Choosing moments to bound the energy of a six-site cluster with eight bonds in the Hubbard model

The six sites have one orbital each, and the eight bonds are 1–2–3, 4–5–6, 1–3, 1–6, 2–4 and 2–5. The Hamiltonian is H = −t Σ hᵢⱼ + U Σ nᵢ↑nᵢ↓, where hᵢⱼ = Σσ (c†ᵢσ cⱼσ + h.c.) hops along a bond. Here t = 1 and U = 8, so energies are in units of t.

E₀ is the lowest energy of this finite lattice model with four electrons. Which of eight families of constraints raise a lower bound on it most?

Bounds are rounded outwards (lower ones down, upper ones up), and in the table of candidates, shares between 1.5% and 2% are rounded down. Unless stated otherwise, gaps and percentages come from the printed numbers.

The one-electron levels are −2.814, −1, −0.529, 1, 1.343 and 2, so four free electrons close a shell below a gap of 0.471, at a total of −7.63. With the interaction, the best determinant found, with Sᶻ = 1, gives E₀ ≤ −4.1923, and a numerical eigenvector of spin 1 over 225 determinants gives E₀ ≤ −5.2146. Their difference, 1.0223, serves as the correlation energy.

A ground state makes the matrix ⟨A†B⟩ positive semidefinite for A, B in any list of operators, and has ⟨A†(Σnᵢ − 4)⟩ = 0, so the least ⟨H⟩ under these conditions is a lower bound. The first list has 1, cᵢσ, nᵢ, nᵢ↑nᵢ↓, cᵢ↑cᵢ↓, the spins Sᵢ and their adjoints. Averaging over spin rotations and the symmetry (1↔5, 3↔4) leaves 69 unknown moments, and the bound is −7.6273, which up to rounding is no better than dropping the interaction. No state has the optimal moments found. They make site 1 empty, single and double with probabilities p₀ = 0.136, p₁ = 0.864 and p₂ = 0.000, for which Cauchy–Schwarz limits √(⟨h₁₂⟩² + ⟨h₁₃⟩² + ⟨h₁₆⟩²) to √(8p₁)(√p₀ + √p₂) = 0.97, yet they have √(0.939² + 1.593² + 0.518²) = 1.92.

At site 1 the equations of motion are
  [c₁↑, H] = −c₂↑ − c₃↑ − c₆↑ + 8n₁↓c₁↑,
  [n₁↓c₁↑, H] = 8n₁↓c₁↑ − (n₁↓c₂↑ − S⁻₁c₂↓ + c†₂↓c₁↑c₁↓) − (n₁↓c₃↑ − S⁻₁c₃↓ + c†₃↓c₁↑c₁↓) − (n₁↓c₆↑ − S⁻₁c₆↓ + c†₆↓c₁↑c₁↓).
They suggest some of these eight candidates, each taken together with adjoints, spin-rotated images and i ↔ j:
- Hubbard operators: nᵢ↓cᵢ↑ on the 6 sites
- bond hops: c†ᵢσ cⱼσ′ on the 8 bonds
- spin-dressed electrons: Sᶻᵢcⱼ↑ + S⁻ᵢcⱼ↓ on the 8 bonds
- pair-dressed holes: c†ⱼ↓cᵢ↑cᵢ↓ on the 8 bonds
- spin-dressed Hubbard operators: Sᶻᵢ(nⱼ↓ − ½)cⱼ↑ + S⁻ᵢ(nⱼ↑ − ½)cⱼ↓ on the 8 bonds
- distant spin dressings: Sᶻᵢcₖ↑ + S⁻ᵢcₖ↓ on the 7 pairs i, k two bonds apart
- three-site density matrices: ρ ⪰ 0 on the 11 connected triples
- stationarity conditions: ⟨[H, A†B]⟩ = 0, true of any eigenstate, for A and B of the form cᵢ↑ or nᵢ↓cᵢ↑

Each round tries every candidate left. The table gives the share of the remaining gap that it closes, and the best is kept. A row ends when its family is kept. We stop after six rounds. Figures for sets whose bounds aren't printed use unrounded values.

candidate | round 1 | round 2 | round 3 | round 4 | round 5 | round 6
Hubbard operators | 53% | 51%
bond hops | 51% | 12% | 11% | 1.7% | 0.4% | 1%
spin-dressed electrons | 0% | 45% | 45%
pair-dressed holes | 41% | 31% | 17% | 18% | 13% | 18%
spin-dressed Hubbard operators | 0% | 14% | 34% | 39%
distant spin dressings | 0% | 3% | 24% | 31% | 41%
three-site density matrices | 69%
stationarity conditions | 0% | 12% | 5% | 8% | 7% | 3%

round | added | moments | largest block | seconds for the kept set | E₀ ≥ | gap/correlation energy
1 | three-site density matrices | 492 | 8 | 0.4 | −5.9652 | 73%
2 | Hubbard operators | 492 | 8 | 0.4 | −5.5807 | 36%
3 | spin-dressed electrons | 535 | 16 | 0.4 | −5.4163 | 20%
4 | spin-dressed Hubbard operators | 630 | 24 | 0.4 | −5.3383 | 12%
5 | distant spin dressings | 804 | 32 | 0.8 | −5.2882 | 7.2%
6 | pair-dressed holes | 979 | 40 | 1.2 | −5.2752 | 5.9%

The spin-dressed electrons work together with the three-site density matrices: they raise the bound by under 0.001 in round 1, but by 0.335 in round 2. Once the three-site density matrices are in, the gain from bond hops falls from 1.235 to 0.087. Leaving one family out of the final set multiplies its gap by 2.1 (three-site density matrices), 3.1 (Hubbard operators), 2.6 (spin-dressed electrons), 1.83 (spin-dressed Hubbard operators), 1.78 (distant spin dressings) and 1.21 (pair-dressed holes).

Here are some uncertified moments of the optima found, beside the symmetry-averaged trial state's.

moment | round 1 | round 2 | round 6 | trial state
⟨n₁⟩ | 0.664 | 0.660 | 0.626 | 0.613
⟨n₂⟩ | 0.685 | 0.656 | 0.654 | 0.658
⟨n₃⟩ | 0.669 | 0.693 | 0.676 | 0.671
⟨n₆⟩ | 0.648 | 0.639 | 0.742 | 0.773
⟨n₁↑n₁↓⟩ | 0.016 | 0.019 | 0.017 | 0.017
⟨n₂↑n₂↓⟩ | 0.022 | 0.023 | 0.030 | 0.032
⟨n₃↑n₃↓⟩ | 0.009 | 0.013 | 0.013 | 0.014
⟨n₆↑n₆↓⟩ | 0.003 | 0.006 | 0.008 | 0.009
⟨h₁₂⟩ | 0.781 | 0.706 | 0.697 | 0.705
⟨h₁₃⟩ | 0.927 | 0.939 | 0.870 | 0.869
⟨h₁₆⟩ | 0.765 | 0.732 | 0.652 | 0.619
⟨h₂₃⟩ | 0.806 | 0.789 | 0.815 | 0.828
⟨S₁·S₂⟩ | −0.167 | −0.115 | −0.099 | −0.095
⟨S₁·S₃⟩ | −0.176 | −0.154 | −0.124 | −0.111
⟨S₁·S₆⟩ | −0.097 | −0.019 | −0.035 | −0.019
⟨S₂·S₃⟩ | −0.132 | −0.094 | −0.134 | −0.146

The mean occupations per one-electron orbital, each rounded on its own, are:

level | round 1 | round 2 | round 6 | trial state
−2.814 | 1.989 | 1.784 | 1.761 | 1.765
−1.000 | 1.031 | 1.229 | 1.015 | 0.967
−0.529 | 0.629 | 0.731 | 0.934 | 0.979
1.000 | 0.197 | 0.148 | 0.114 | 0.103
1.343 | 0.152 | 0.089 | 0.104 | 0.105
2.000 | 0.001 | 0.018 | 0.071 | 0.082

With the multipliers checked in interval arithmetic, the families kept give −5.2752 ≤ E₀ ≤ −5.2146. For other values of U, here is the bracket with the first list and Hubbard operators, and the share of it that one more family closes.

U | −8 | −2 | 1 | 2 | 4 | 16
E₀ ≤ | −18.360 | −9.471 | −6.960 | −6.441 | −5.819 | −4.723
E₀ ≥ | −18.829 | −9.718 | −7.119 | −6.890 | −6.620 | −6.118
bond hops | 0% | 3% | 32% | 20% | 18% | 26%
spin-dressed electrons | 10% | 32% | 79% | 72% | 68% | 68%
pair-dressed holes | 15% | 17% | 32% | 21% | 15% | 6%
spin-dressed Hubbard operators | 7% | 7% | 32% | 26% | 30% | 52%
distant spin dressings | 6% | 39% | 72% | 61% | 54% | 31%
three-site density matrices | 46% | 41% | 72% | 63% | 62% | 71%
stationarity conditions | 1% | 1% | 12% | 8% | 8% | 9%